Zero-point energy of ⁸⁰Se³⁵Cl⁺ from local energies

The ³Σ⁻ state of ⁸⁰Se³⁵Cl⁺, not rotating and with electron spin ignored, is modelled in cm⁻¹ on the whole line by

H = −2.003 d²/dx² + V, V = 33460y² + 700y³ + 700y⁴, y = 1 − e⁻ˣ < 1.

Here x = 1.7(r − 2.046) for a bond length r in Å, and the reduced mass 24.325 u gives the kinetic coefficient K = 2.003. V was fitted to CCSD(T)/def2-TZVPP energies from 1.86 to 2.32 Å (rms error 2 cm⁻¹ about its unrounded minimum) and made to keep a single well outside that range; the rounded numbers define H.

Enclose the lowest eigenvalue E₀, and test the spectroscopic formulas for ⁸⁰Se³⁵Cl⁺ against it. All claims are about this model, not about experiment.

Bounds, including any figure marked "at least", are rounded outwards (lower ones down, upper ones up). Slacks and percentages come from the printed numbers.

Expanding, V = 33460(x² − 0.9791x³ + 0.5729x⁴ + …). Perturbation theory then gives levels Y₀₀ + ωₑ(v + ½) − ωₑxₑ(v + ½)², with ωₑ = 2√(2.003·33460) = 517.7658930, ωₑxₑ = 1.8789324 and Dunham's constant Y₀₀ = 0.0102842.

A Morse curve D(y − η)² has levels (2v + 1)√(KD)(1 − η) − K(v + ½)². With D = 33293 and η = −6×10⁻⁵, V minus that curve is about −0.0001199 − 3.995y + 167y² + 700y³ + 700y⁴, which is at least −0.026 (lowest at y = −0.511). So

E₀ ≥ √(2.003·33293)·1.00006 − 2.003/4 − 0.026 ≥ 257.72.

For A = d/dx + W(y), H = K A†A + U with U = V − KW² + K(1 − y)dW/dy, so E₀ ≥ min U. A linear W repeats the Morse comparison. A term wy² in W would cancel the 700y³ at w ≈ 1.35, and keeps U bounded below for |w| < √(700/2.003) = 18.7. Take

W = −0.48954 + 129.253y + 1.35y²,
U ≈ 258.4137 − 0.007957y − 5.556y² + 0.9869y³ + 696.3y⁴.

U has minima 258.4029 at y = −0.063 and 258.4024 at y = 0.063, so E₀ ≥ 258.402. That removes 97% of the Morse bound's slack. It is still 0.021 under the best upper bound below, 258.4234191. In an uncertified grid solution the discarded K⟨A†A⟩ accounts for under 10⁻⁵ cm⁻¹, and the rest is the mean of U above the bound.

From above, take φ = exp(−128.82x − 129.3e⁻ˣ). Integrating by parts, 258.6⟨yⁿ⁺¹⟩ = (0.96 − n)⟨yⁿ⟩ + n⟨yⁿ⁻¹⟩, so ⟨y⟩ = 0.003712, ⟨y²⟩ = 0.00386640181, ⟨y³⟩ = 1.316×10⁻⁵ and ⟨y⁴⟩ = 4.4750×10⁻⁵. The kinetic energy is 2.003·128.82/2, and

E₀ ≤ ⟨H⟩ ≈ 129.013230 + 129.369805 + 0.009213 + 0.031325, at most 258.42358.

The local energy Hφ/φ ≈ 258.526 − 10.36y − 27.14y² + 700y³ + 700y⁴ has variance σ² = 0.19386. Also V ≥ 33300(y + 0.0002)² − 1, which puts E₁ above 769.4. Temple's inequality, E₀ ≥ ⟨H⟩ − σ²/(E₁ − ⟨H⟩), then lowers ⟨H⟩ by 0.19386/(769.4 − 258.42358) ≈ 0.000379, to E₀ ≥ 258.42319.

Now multiply φ by a polynomial F(y). Any positive ψ gives Barta's bound E₀ ≥ min Hψ/ψ, which is the factorization with W = −ψ′/ψ; a linear program chooses F for it. Temple's bound uses the F of lowest energy (Ritz's). Each slack is the distance below 258.4234191, relative to the anharmonic shift |E₀ − ωₑ/2| = 0.460.

degree ≤ | Barta | slack | Temple | slack | Ritz (upper) | time
0 | 176.91 | 17700% | 258.42319 | 0.050% | 258.42358 | 200 ms
2 | 257.95 | 103% | 258.42322 | 0.043% | 258.42352 | 400 ms
4 | 258.382 | 9.0% | 258.4234187 | 8.7×10⁻⁵% | 258.4234191 | 600 ms
6 | 258.4224 | 0.22% | 258.4234190 | 2.2×10⁻⁵% | 258.4234191 | 700 ms
8 | 258.423398 | 0.0046% | 258.4234190 | 2.2×10⁻⁵% | 258.4234191 | 1.4 s

Barta's certificate for degree ≤ 6 is F = 1 + 0.009628y + 0.02614y² − 0.4299y³ − 0.666y⁴ − 0.48y⁵ + 0.541y⁶. Its local energy dips to 258.42248 at y = −0.122, 258.42242 at y = −0.011 and 258.42242 at y = 0.095, while φ has an rms width of 0.062 in y. Sturm's theorem shows that neither F nor (H − 258.4224)(Fφ)/φ has a root with y ≤ 1.

Barta's bound passes Temple's for φ alone at degree 8. For ⁸⁰Se³⁵Cl⁺ the best enclosure is 258.4234190 ≤ E₀ ≤ 258.4234191 cm⁻¹. Hence ωₑ/2 = 258.883 is too high by at least 0.45, ωₑ/2 − ωₑxₑ/4 = 258.4132 is too low by at least 0.010 and ωₑ/2 − ωₑxₑ/4 + Y₀₀ = 258.4234976 is too high by at least 7.8×10⁻⁵.

Gaps and ratios use the printed bounds unless stated. Intermediate decimals and uncertified values are each rounded from full precision. The final lower bound is the table's at degree 6, and the worked certificates are lower rungs.